Free energy of a mixed-spin Heisenberg cluster of seven sites

Quantum spins a, d, e, f, g of size 1 and b, c of size 1/2 have H = ΣJ S·S′ = a·b + b·f + b·g + c·d + c·f + c·g + 2 (b·c + d·e). With ħ and Boltzmann's constant 1, bound F = −T ln Z at T = 2.

Bounds are rounded outwards (lower ones down, upper ones up), and the gaps between them come from the printed numbers.

There are 3⁵ × 2² = 972 states. With X = S(S + 1) = 2 and 3/4, the means mₙ of Hⁿ over them are m₁ = 0, m₂ = ΣJ²XX′/3 = (6×(3/4)×2 + 4×(3/4)² + 4×2²)/3 = 109/12 and, with two triangles, bcf and bcg, m₃ = (2/3)ΣΠ(JX) − ΣJ³XX′/6 = (2/3)(2×9/4) − (91/2)/6 = −55/12. Exact integer traces give the next ones as 2993/16, −3005/12, 323107/64, −7103243/576.

Adding angular momenta, b·(a + f + g) ≥ −2, 2 b·c ≥ −3/2, c·(d + f + g) ≥ −2 and 2 d·e ≥ −4, so H ≥ −19/2. Parallel spins give the ceiling 11/2.

Z/972 is the mean over the spectrum of φ(x) = exp(−(1/2)x), whose derivatives alternate in sign. A Gauss, Radau or Lobatto rule replaces the spectrum by a few weighted nodes with the same first K moments. It fixes none, one or both of those two ends as nodes, and the others are the roots of an orthogonal polynomial. By Hermite's remainder it overestimates Z if it has a node at −19/2, and otherwise underestimates it.
K = 2: Radau gives (109/1192) φ(−19/2) + 0.9086 φ(109/114) ≈ 10.569 + 0.563, so F ≥ −18.579.
   Radau gives (363/472) φ(−109/66) + (109/472) φ(11/2) ≈ 1.756 + 0.015, so F ≤ −14.901.
K = 3: Lobatto gives 0.03832 φ(−19/2) + 0.7899 φ(−381/518) + 0.1718 φ(11/2) ≈ 4.429 + 1.141 + 0.011, so F ≥ −17.198.
   Gauss, from the roots of 1308x² + 660x − 11881, gives 0.4583 φ(−3.277) + 0.5417 φ(2.772) ≈ 2.359 + 0.135, so F ≤ −15.586.
K = 4: Radau, from the roots of 99896x² − 89462x − 773655, gives 0.01471 φ(−19/2) + 0.5461 φ(−2.371) + 0.4392 φ(3.266) ≈ 1.700 + 1.787 + 0.086, so F ≥ −16.306.
   Radau, from the roots of 15658x² + 48389x − 75360, gives 0.293874 φ(−4.22855) + 0.60549 φ(1.1382) + 0.1006 φ(11/2) ≈ 2.4343 + 0.3427 + 0.0064, so F ≤ −15.806.
K = 5: Lobatto, from the roots of 1170772x² + 2123116x − 6734385, gives 0.0063754 φ(−19/2) + 0.37241 φ(−3.4707) + 0.5370 φ(1.657) + 0.08420 φ(11/2) ≈ 0.7369 + 2.1119 + 0.2345 + 0.0054, so F ≥ −16.015.
   Gauss, from the roots of x³ + 1.11886x² − 20.0295x − 5.57964, gives 0.18848 φ(−4.9428) + 0.5475 φ(−0.2754) + 0.2640 φ(4.099) ≈ 2.231 + 0.628 + 0.034, so F ≤ −15.883.
K = 6: Radau, from the roots of x³ − 0.24938x² − 18.804x + 5.0168, gives 0.002631 φ(−19/2) + 0.24714 φ(−4.3446) + 0.52894 φ(0.26686) + 0.2213 φ(4.327) ≈ 0.3041 + 2.1695 + 0.4629 + 0.0254, so F ≥ −15.931.
   Radau, from the roots of x³ + 4.0215x² − 11.059x − 19.550, gives 0.1312 φ(−5.399) + 0.4484 φ(−1.335) + 0.3607 φ(2.713) + 0.05969 φ(11/2) ≈ 1.951 + 0.874 + 0.093 + 0.004, so F ≤ −15.903.

Twenty traces took 0.5 s. Gaps are relative to −T ln 972 − F, which is 2.15 at the last row's midpoint, and K = 11 is skipped.
K | F ≥ | F ≤ | gap
6 | −15.931 | −15.903 | 1.3%
7 | −15.9152 | −15.9093 | 0.27%
8 | −15.91142 | −15.91042 | 0.047%
9 | −15.91080 | −15.91063 | 0.0079%
10 | −15.910694 | −15.910670 | 0.0011%
12 | −15.91067700 | −15.91067660 | 1.9×10⁻⁵%
For the lower bound at K = 6, the bond-by-bond floor −23/2 gives −15.945, and the floor −7.24 from a certified diagonalization gives −15.918.

The susceptibility has χT = tr M²e^(−H/T)/Z, with M = ΣSᶻ. The same rules bound that trace, on the spectrum weighted by M², and it is divided by the opposite bound on Z. The mean of M² over all states is ΣX/3 = 23/6, that of M²H is (2/9)ΣJXX′ = 145/36, and higher powers of H give 2713/72, 1225/16, 688667/864, 8600105/5184. With K = 12:
T | F ≥ | F ≤ | χT ≥ | χT ≤
8 | −55.610 | −55.609 | 3.357 | 3.358
4 | −28.659 | −28.658 | 2.952 | 2.953
2 | −15.911 | −15.910 | 2.396 | 2.397
1 | −10.421 | −10.420 | 1.957 | 1.960
1/2 | −8.43 | −8.34 | 1.52 | 2.24